Zero-point energy of HCAs with the exact kinetic energy

In HCAs, let ρ₁ and ρ₂ be the vectors from the central C to H and As, in units of 1.073 and 1.648 Å, and θ the angle between them. Put uᵢ = 1/|ρᵢ|, zᵢ = 1 − uᵢ and d = cos θ + 1. With the commonest isotopes and the centre of mass removed, in cm⁻¹,

H = −14.53∇₁² − 0.08285∇₂² − (1.105∇₁ + 0.7192∇₂)² + V₁ + V₂ + (14.53u₁² + 0.08285u₂²)(808d + 288d²) + W,
V₁ = 173000z₁² + 13000z₁³ + 20000z₁⁶,
V₂ = 553000z₂² − 889000z₂³ + 70000000z₂⁶,
W = −13000z₁z₂.

The potential was fitted to B3LYP/def2-TZVPP gradients near equilibrium, except for the sixth powers, which were added to keep each Vᵢ above most of its quadratic term. The rounded numbers define H. Bound the lowest of its levels E₀ ≤ E₁ ≤ … with zero angular momentum. All claims are about this model, not about experiment.

Bounds, including any figure marked "at least", are rounded outwards (lower ones down, upper ones up), and the coefficients of inequalities in the safe direction. Gaps and percentages come from the printed bounds.

Three steps lead to a solvable operator below H. The term with the sum of gradients is the central C atom's kinetic energy, which is nonnegative and is dropped. By Sturm's theorem V₁ ≥ 167000z₁² and V₂ ≥ 455000z₂². And completing squares, −13000z₁z₂ ≥ −1390z₁² − 30400z₂².

At zero angular momentum ψ depends only on the lengths ρᵢ and on c = cos θ, and on ρ₁ρ₂ψ each −∇ᵢ² acts as −∂²/∂ρᵢ² + uᵢ²L², with L² = −∂_c(1 − c²)∂_c. What is left therefore separates, since both bonds see the same angular operator L² + 808d + 288d². Its lowest levels λ are at least 40.04 and 121.46, as found in Legendre polynomials with the potential among high degrees replaced by its minimum.

Each bond is then a Kratzer problem k(−∂²/∂ρ² + λu²) + Dz², with levels D(1 − g/n²) for g = D/k and n = v + ½ + √(g + λ + ¼), v = 0, 1, …. For C–H, k = 14.53 and D = 167000 − 1390 = 165610, so g ≈ 11397.8 and the lowest has n − √g ≈ 0.688527 and an energy of at least 2115.63. For C–As, k = 0.08285 and D = 455000 − 30400 = 424600, so g ≈ 5124920 and the lowest has n − √g ≈ 0.508899 and an energy of at least 190.83. Adding the two bonds' energies at the same λ, for quanta (v₁, v₂, angular), gives E₀ ≥ 2306.46 from (0, 0, 0), E₁ ≥ 2681.07 from (0, 1, 0), E₂ ≥ 3055.19 from (0, 2, 0) and E₃ ≥ 3428.82 from (0, 3, 0) (100 ms).

That bound on E₀ is 536 under the best upper bound below, or 19% of E₀. In the best trial state below (uncertified), the central atom's kinetic energy accounts for 351 of it, the lowered stretching curves for 78 and the cross terms for 24; the other 83 is gained by relaxing the state.

Temple's inequality needs a bound on E₁ above E₀ ≈ 2842.9, and 2681.07 is below it. Call the separable operator H₀. The levels of H₀ + t(H − H₀) rise with t, so a lower bound at one t holds at all larger t, and for H. If at some t a level's Ritz value is under the known bound on the next, Lehmann's method bounds that level and all lower ones from below. Starting from the separable state (0, 3, 0), with 520 functions (25 s):

t | known | Ritz value of the level beneath, at this t | new bounds
0.1 | E₃ ≥ 3428.82 | 3343.7 | E₂ ≥ 3343.6
0.42 | E₂ ≥ 3343.6 | 3306.6 | E₁ ≥ 3306.6

Now take ρ₁^105.3 exp(−105ρ₁) ρ₂^961.2 exp(−960ρ₂) (1 − cos θ)^36 times a polynomial in ρ₁, ρ₂ and cos θ. All integrals are rational multiples of its norm (3.3 s). The Ritz energy ε is an upper bound, and with E₁ ≥ 3306.6 and the variance σ², Temple's lower bound is ε − σ²/(3306.6 − ε), provided that the denominator is positive.

degree | functions | ε | σ² | Temple's bound | gap/E₀
0 | 1 | 2856 | 52850 | 2738 | 4.2%
2 | 10 | 2843.3 | 1437 | 2840.1 | 0.11%
4 | 35 | 2842.95 | 48.14 | 2842.84 | 0.0039%
6 | 84 | 2842.9421 | 0.8297 | 2842.9402 | 6.7×10⁻⁵%
8 | 165 | 2842.94197 | 0.01020 | 2842.94194 | 1.1×10⁻⁶%

So 2842.94194 ≤ E₀ ≤ 2842.94197 for HCAs. The harmonic frequencies of this H are 3323.7, 1105.3, 650.9 and 650.9, and half their sum, 2865.4, is too high by at least 22. The best state has ⟨z₁⟩ = 0.0126, ⟨z₂⟩ = 0.00246 and ⟨d⟩ = 0.027, uncertified.

Gaps and ratios use the printed bounds unless stated. Intermediate decimals and uncertified values are each rounded from full precision, but the half sum and the gain from relaxing use the printed ones. The final lower bound is the row of degree 8.